The mixture A₄B₂C in a three-dimensional trap, with Coulomb forces

Four bosons A of mass 1, two bosons B of mass 1 and one particle C of mass 3 move in ℝ³, each with p²/2m + ½mx² (ħ = ω = 1). A pair at distance r has V = 1/r for AA, V = 1.5/r for AB, V = 0.5/r for AC, V = 2.25/r for BB and V = 0.75/r for BC. E is the ground-state energy.

Bounds, including those on the pairs' levels, are rounded outwards (lower ones down, upper ones up). The gap and its percentage come from the printed numbers.

The total mass is 4 + 2 + 3 = 9. Post's identity makes H − 3/2 a sum of pair terms ½wp² + ½kr² + V, with k = mm′/9 and w = (m + m′)²/(9mm′). Bazley's projection certifies their levels.
pair | number | k | w | √(wk) | first order | level ≥
AA | 6 | 1/9 | 4/9 | 0.2222 | 0.3333 + 0.7979 | 0.9251
AB | 8 | 1/9 | 4/9 | 0.2222 | 0.3333 + 1.1968 | 1.1458
AC | 4 | 1/3 | 16/27 | 0.44444 | 0.6667 + 0.4886 | 1.1008
BB | 1 | 1/9 | 4/9 | 0.2222 | 0.3333 + 1.7952 | 1.4369
BC | 2 | 1/3 | 16/27 | 0.44444 | 0.6667 + 0.7329 | 1.2871
So E ≥ 1.5 + 6 × 0.9251 + 8 × 1.1458 + 4 × 1.1008 + 1.4369 + 2 × 1.2871 = 24.6313.

The internal kinetic energy of A₄ and B₂ can be reshared, since any normalized mix of pᵢ − P/N, pⱼ − P′/N′ and two species' relative momentum is conjugate to r, with P and P′ their total momenta. A share s from N bosons of total mass M gives like pairs w = 4s/M, and n unlike pairs √w = Σ√(s(N − 1)²/Mn) + √((M + M′)²/9MM′n). A gives 0.39 (was 4/9) to AA, 0.18 (was 2/9) to AB and 0.43 (was 1/3) to AC; B gives 0.4 (was 4/9) to AB, 0.19 (was 2/9) to BB and 0.41 (was 1/3) to BC (1.1 s to optimize).
pair | w, rounded down | √(wk) | first order | level ≥
AA | 0.39 × 1 ≥ 0.39000 | 0.2081666 | 0.3122 + 0.8244 | 0.9114
AB | [√(0.18 × 9/32) + √(0.4 × 1/16) + √(1/16)]² ≥ 0.40083 | 0.21104 | 0.3166 + 1.2281 | 1.1352
AC | [√(0.43 × 9/16) + √(49/432)]² ≥ 0.68657 | 0.4784 | 0.7176 + 0.4709 | 1.1406
BB | 0.19 × 2 ≥ 0.38000 | 0.20548 | 0.3082 + 1.8669 | 1.4214
BC | [√(0.41 × 1/4) + √(25/108)]² ≥ 0.64205 | 0.4626 | 0.6939 + 0.7184 | 1.3070
Now E ≥ 1.5 + 6 × 0.9114 + 8 × 1.1352 + 4 × 1.1406 + 1.4214 + 2 × 1.3070 = 24.6478.

From above take exp(−½Σar²), with a = 0.047 for AA, 0.027 for AB, 0.27 for AC, 0.001 for BB and 0.26 for BC. A pair has ⟨r²⟩ = (3/2)R and ⟨1/r⟩ = 2/√(πR), where R is its resistance in a network of conductances a. Modes within A have stiffness 4 × 0.047 + 2 × 0.027 + 1 × 0.27 = 0.512 and within B have stiffness 4 × 0.027 + 2 × 0.001 + 1 × 0.26 = 0.37. Energies are rounded up.
pair | R | (3/4)a(1/m + 1/m′) | (3/4)kR | ⟨V⟩ | all such pairs
AA | 2/0.512 ≈ 3.9063 | 0.0705 | 0.3256 | 0.5710 | 5.8026
AB | (3/4)/0.512 + (1/2)/0.37 + 1/0.5670 ≈ 4.580 | 0.0405 | 0.3817 | 0.7909 | 9.7048
AC | (3/4)/0.512 + 1/1.2326 ≈ 2.2761 | 0.2700 | 0.5691 | 0.3740 | 4.8524
BB | 2/0.37 ≈ 5.405 | 0.0015 | 0.4505 | 1.0921 | 1.5441
BC | (1/2)/0.37 + 1/0.7000 ≈ 2.780 | 0.2600 | 0.6950 | 0.5076 | 2.9252
With the centre of mass, E ≤ 26.3291.

So 24.6478 ≤ E ≤ 26.3291. The gap 1.6813 is 13% of the trial state's Σ|⟨V⟩| = 13.4, and resharing gained little. Gaussians of the unrounded widths overshoot the reshared levels by totals of 0.3605 for AA, 0.8243 for AB, 0.1149 for AC, 0.1739 for BB and 0.1377 for BC, leaving 0.0700 for the trial state's extra kinetic energy and rounding.

Scaling every V gives:
V for AB | A's share to AB | Post | reshared | upper
0.3/r | 0.18 | 14.054 | 14.071 | 14.205
6/r | 0.21 | 50.857 | 50.859 | 58.342